Handy–Bessis bounds for the potential x⁶ − 0.5x³ − x² on x > 0

A particle is held in x > 0 by a hard wall, where ψ = 0. It has H = ½p² + V, with V = x⁶ − 0.5x³ − x² and ħ = m = 1. Bound the lowest level, E₀.

Bounds, including derived ones, are rounded outwards (lower ones down, upper ones up). Widths come from the printed numbers.

The lowest state has no node, so μₜ = ∫xᵗψ dx are the moments of a positive measure. For a test function h, (H − E)h = R with
  R = −0.5h″ + (x⁶ − 0.5x³ − x² − E)h.
At E = E₀, ∫Rψ dx = −σh(0), where σ = 0.5|ψ′| at x = 0. Taking h = xᵗ gives
  μₜ₊₆ − 0.5μₜ₊₃ − μₜ₊₂ − Eμₜ − 0.5t(t − 1)μₜ₋₂ + σδₜ₀ = 0
With μ₀ = 1, in terms of E, μ₁, μ₂, μ₃, μ₄, μ₅ and μ₆,
  σ = E + μ₂ + 0.5μ₃ − μ₆
  μ₇ = Eμ₁ + μ₃ + 0.5μ₄
  μ₈ = 1 + Eμ₂ + μ₄ + 0.5μ₅
  μ₉ = 3μ₁ + Eμ₃ + μ₅ + 0.5μ₆

Their Hankel matrix must be positive, also when weighted by x. For instance,
  μ₅μ₇ − μ₆² = Eμ₁μ₅ + μ₃μ₅ + 0.5μ₄μ₅ − μ₆² ≥ 0
  μ₆μ₈ − μ₇² = μ₆ − E²μ₁² − 2Eμ₁μ₃ − Eμ₁μ₄ + Eμ₂μ₆ − μ₃² − μ₃μ₄ − 0.25μ₄² + μ₄μ₆ + 0.5μ₅μ₆ ≥ 0
Where that fails, some h has R > 0 and is not negative at a wall, which the integral above forbids at E₀. At E = 1,
  h = x⁴ − 2.6x³ − 0.3x² + 3.24x + 0.03
  h″ = 12x² − 15.6x − 0.6
  R = x¹⁰ − 2.6x⁹ − 0.3x⁸ + 2.74x⁷ + 0.33x⁶ + 2.75x⁵ − 2.32x⁴ − 0.655x³ − 5.73x² + 4.56x + 0.27
R is positive for x > 0, with minimum 0.024 at x ≈ 0.956. As h > 0 too, the local energy E + R/h exceeds E, and E₀ > 1 (Barta).
At E = 1.9,
  h = x⁶ − 5x⁵ + 7.3x⁴ − 1.8x³ − 0.16x² − 2.83x + 0.01
  h″ = 30x⁴ − 100x³ + 87.6x² − 10.8x − 0.32
  R = x¹² − 5x¹¹ + 7.3x¹⁰ − 2.3x⁹ + 1.34x⁸ − 1.48x⁷ − 8.29x⁶ + 11.38x⁵ − 27.295x⁴ + 56.245x³ − 43.506x² + 10.777x + 0.141
R is positive for x > 0, with minimum 0.016 at x ≈ 0.659. Here h(0) = 0.01, and h changes sign at x ≈ 0.00353 and 1.69. Kept only where h < 0, so that hR < 0, the test function is a trial state of energy below E, so E₀ < 1.9.
The table has the best bounds found as more moments are used, each with an exactly checked h. Diagonalization guides the search for E. The interval's width is relative to the first excitation energy, E₁ − E₀ ≈ 5.81.

moments up to | matrix size | E₀ | width | seconds
x⁶ | 4 | ≥ −0.7 | — | 0.03
x⁸ | 5 | ≥ −0.7 | — | 0.04
x¹⁰ | 6 | ≥ 1.0 | — | 0.04
x¹² | 7 | [1.27, 1.84] | 0.098 | 0.04
x¹⁴ | 8 | [1.53, 1.72] | 0.033 | 0.05
x¹⁶ | 9 | [1.589, 1.635] | 0.0079 | 0.06
x²⁰ | 11 | [1.6080, 1.6111] | 5.3×10⁻⁴ | 0.1
x²⁴ | 13 | [1.608964, 1.60913] | 2.9×10⁻⁵ | 0.2
x²⁸ | 15 | [1.6089932, 1.609002] | 1.5×10⁻⁶ | 0.3
x³² | 17 | [1.60899486, 1.60899521] | 6.0×10⁻⁸ | 0.4

With moments up to x¹²: without the matrix weighted by x, only E₀ ≥ 0.1 is found. Any positive factor may multiply both the measure and the test function, which changes the recursion. With moments up to x¹², and factors scaled to the diagonalized state's size:

factor | E₀ | width
exp(−0.8x) | [1.36, 2.2] | 0.14
exp(−2x) | [1.35, 2.6] | 0.22
exp(−5x) | [1.0, 2.4] | 0.24
exp(−0.4x²) | [1.47, 2.01] | 0.093
exp(−x²) | [1.43, 1.83] | 0.069
exp(−3x²) | [1.0, 2.7] | 0.29

With the factor exp(−x²),
  R = −0.5h″ + 2xh′ + (x⁶ − 0.5x³ − 3x² + 1 − E)h
  μₜ₊₆ − 0.5μₜ₊₃ − 3μₜ₊₂ + [(2t + 1) − E]μₜ − 0.5t(t − 1)μₜ₋₂ + σδₜ₀ = 0
At E = 1.57,
  h = x⁸ + 10x⁷ − 48x⁶ + 63x⁵ − 43x⁴ + 26.8x³ − 3.1x² + 24.5x + 0.01
  h′ = 8x⁷ + 70x⁶ − 288x⁵ + 315x⁴ − 172x³ + 80.4x² − 6.2x + 24.5
  h″ = 56x⁶ + 420x⁵ − 1440x⁴ + 1260x³ − 516x² + 160.8x − 6.2
  R = x¹⁴ + 10x¹³ − 48x¹² + 62.5x¹¹ − 51x¹⁰ + 20.8x⁹ + 124.83x⁸ − 8.7x⁷ − 461.03x⁶ + 305.24x⁵ + 397.56x⁴ − 557.981x³ + 247.337x² − 45.365x + 3.0943
R is positive for x > 0, with minimum 0.028 at x ≈ 0.583. Also h > 0, so E₀ > 1.57.
At E = 1.7,
  h = x⁸ − 7x⁷ + 17x⁶ − 17x⁵ + 8x⁴ − 2.6x³ − 0.5x² − 3.4x + 0.003
  h′ = 8x⁷ − 49x⁶ + 102x⁵ − 85x⁴ + 32x³ − 7.8x² − x − 3.4
  h″ = 56x⁶ − 294x⁵ + 510x⁴ − 340x³ + 96x² − 15.6x − 1
  R = x¹⁴ − 7x¹³ + 17x¹² − 17.5x¹¹ + 8.5x¹⁰ + 9.9x⁹ − 27.7x⁸ − 49.5x⁷ + 141.403x⁶ − 3.05x⁵ − 193.4x⁴ + 166.4185x³ − 49.659x² + 3.38x + 0.4979
R is positive for x > 0, with minimum 0.0081 at x ≈ 0.832. Here h(0) = 0.003, and h changes sign at x ≈ 8.82×10⁻⁴ and 1.82, so E₀ < 1.7.

moments up to | E₀ with this factor | width | seconds
x⁶ | ≥ −1.6 | — | 0.02
x⁸ | ≥ 0.4 | — | 0.02
x¹⁰ | [0.8, 2.01] | 0.21 | 0.03
x¹² | [1.43, 1.83] | 0.069 | 0.05
x¹⁴ | [1.578, 1.68] | 0.018 | 0.06
x¹⁶ | [1.590, 1.6134] | 0.0040 | 0.05
x²⁰ | [1.6082, 1.60937] | 2.0×10⁻⁴ | 0.08
x²⁴ | [1.608980, 1.609033] | 9.1×10⁻⁶ | 0.1
x²⁸ | [1.60899458, 1.6089969] | 4.0×10⁻⁷ | 0.2
x³² | [1.60899497, 1.60899506] | 1.5×10⁻⁸ | 0.3

E₀ is concave in the coefficient of x⁶ in V, with slope ⟨x⁶⟩. The same method gives E₀ ≥ 1.5055091 at 0.9 and E₀ ≥ 1.7026459 at 1.1. The chords to E₀ ≤ 1.60899506 at 1 put ⟨x⁶⟩ in [0.936, 1.035], and diagonalization gives 0.982.

Let E* be the lowest level for V = x⁶ − 0.5x³ − 0.5x². With test functions exp(−x²) h,
  R = −0.5h″ + 2xh′ + (x⁶ − 0.5x³ − 2.5x² + 1 − E)h
  μₜ₊₆ − 0.5μₜ₊₃ − 2.5μₜ₊₂ + [(2t + 1) − E]μₜ − 0.5t(t − 1)μₜ₋₂ + σδₜ₀ = 0
  σ = −1 + E + 2.5μ₂ + 0.5μ₃ − μ₆
  μ₇ = −3μ₁ + Eμ₁ + 2.5μ₃ + 0.5μ₄
  μ₈ = 1 − 5μ₂ + Eμ₂ + 2.5μ₄ + 0.5μ₅
At E = 1.76,
  h = x⁶ − 4x⁵ + 4x⁴ − 0.4x³ − 0.3x² + 2.6x + 0.005
  h′ = 6x⁵ − 20x⁴ + 16x³ − 1.2x² − 0.6x + 2.6
  h″ = 30x⁴ − 80x³ + 48x² − 2.4x − 0.6
  R = x¹² − 4x¹¹ + 4x¹⁰ − 0.9x⁹ − 0.8x⁸ + 10.6x⁷ + 1.445x⁶ − 35.81x⁵ + 13.41x⁴ + 31.4015x³ − 24.9845x² + 4.424x + 0.2962
R is positive for x > 0, with minimum 0.0085 at x ≈ 0.510. Also h > 0, so E* > 1.76.
At E = 2.4,
  h = x⁴ − x³ − 0.3x² − 1.5x + 0.01
  h′ = 4x³ − 3x² − 0.6x − 1.5
  h″ = 12x² − 6x − 0.6
  R = x¹⁰ − x⁹ − 0.3x⁸ − 2x⁷ − 1.99x⁶ + 2.65x⁵ + 8.1x⁴ − 0.855x³ − 6.805x² + 2.1x + 0.286
R is positive for x > 0, with minimum 0.0094 at x ≈ 0.598. Here h(0) = 0.01, and h changes sign at x ≈ 0.00666 and 1.70, so E* < 2.4.
Moments up to x³² put E* in [1.95811502, 1.95811510], and E* − E₀ in [0.34911996, 0.34912013].